C–H stretches of fluoroacetaldehyde with 4 quanta

In fluoroacetaldehyde (SMILES O=CCF), with the dihedral F–C–C–O near 180°, take 2 C–H bonds that share their C atom, namely those of the CH₂ group, and no other motion. With Δrᵢ a bond's extension and Morse parameters a = 1.95 Å⁻¹, let xᵢ = aᵢΔrᵢ ∈ ℝ, pᵢ = −i∂/∂xᵢ and yᵢ = 1 − exp(−xᵢ). Masses, angles and B3LYP/def2-SVP force constants, rounded, give in cm⁻¹

H = 68.9(p₁² + p₂²) − 3.3p₁p₂ + 34100(y₁² + y₂²) + 530y₁y₂.

With eigenvalues E₀ ≤ E₁ ≤ … counted by multiplicity, enclose the cluster E₁₀ to E₁₄, in which the bonds share 4 quanta. All claims are about this model, not about experiment.

Bounds, including derived ones and the highest Ritz value, are rounded outwards (lower ones down, upper ones up), and the fraction paid for each cross term is rounded up. Percentages come from the printed numbers.

Uncoupled, the Morse levels are 3065.609(v + ½) − 68.9(v + ½)². In products of those states the cluster's diagonal energies are 13918.0 for |40⟩, |04⟩; 14334.6 for |31⟩, |13⟩; 14473.5 for |22⟩. Moving one quantum gives elements such as ⟨40|H|31⟩ = −41.2 and ⟨31|H|22⟩ = −50.6; for harmonic bonds 1 and 2 with a single quantum it would be −1.65·22.25 + 265/22.25 = −24.8, where 22.25 is √(34100/68.9). The eigenvalues of this block are the usual local-mode estimate, and are not bounds.

To count levels, pay for each cross term out of its two squares (2|ab| ≤ a² + b²). That leaves 0.976 of the pᵢ² terms and 0.992 of the yᵢ² terms, so H is at least a sum of Morse oscillators with levels 3016.460(v + ½) − 67.2464(v + ½)². It gives E₁₀ ≥ 13703.7, which is 208 too low. But it has just 15 states with at most 4 quanta, and the lowest of the others, |05⟩, proves E₁₅ ≥ 16047.7.

That is 1543 above the highest Ritz value in those 15 products, 14504.96, so Temple's inequality, with that Ritz vector's variance, gives E₁₄ ≥ 14494.28. For the other levels it would divide by spacings inside the cluster. Lehmann's method needs only the outer gap: if (H − λ)(H − 16047.7) is negative on a j-dimensional space, then E_(15−j) > λ. The table gives the distance between Lehmann's and Ritz's bounds before rounding (but with their floating-point margins), for three levels and for the widest in the cluster, which is also given relative to the cluster's spread of 590.

quanta in the basis | functions | E₀ | E₁₀ | E₁₄ | widest | widest/spread | time
≤ 4 | 15 | 0.00012 | 4.6 | 11 | 11 | 1.9% | 20 ms
≤ 6 | 28 | 2.3×10⁻⁶ | 0.91 | 1.2 | 2.3 | 0.39% | 30 ms
≤ 8 | 45 | 3.9×10⁻⁷ | 0.032 | 0.032 | 0.064 | 0.011% | 30 ms
≤ 10 | 66 | 4.0×10⁻⁷ | 0.0019 | 0.0014 | 0.0022 | 0.00037% | 40 ms

The best enclosures are 3031.05080 ≤ E₀ ≤ 3031.05081 and the following. The last column is the Ritz state's weight on products with all quanta in one bond, uncertified.

level | enclosure | block's eigenvalue | which is | weight
E₁₀ | [13912.0324, 13912.0344] | 13913.72 | too high | 0.99
E₁₁ | [13912.3405, 13912.3425] | 13914.04 | too high | 0.99
E₁₂ | [14303.9006, 14303.9029] | 14305.80 | too high | 0.01
E₁₃ | [14339.6865, 14339.6886] | 14341.54 | too high | 0.01
E₁₄ | [14501.8942, 14501.8957] | 14503.64 | too high | 0.0005

The same calculation encloses the lower clusters. The lowest 2 levels of a cluster span [46.281, 46.282] with 1 quantum, [15.070, 15.071] with 2, [2.5310, 2.5314] with 3 and [0.3061, 0.3101] with 4. So for these C–H bonds the span provably shrinks from 1 to 4 quanta.

Gaps and ratios use the printed bounds unless stated. Intermediate decimals and uncertified values are each rounded from full precision.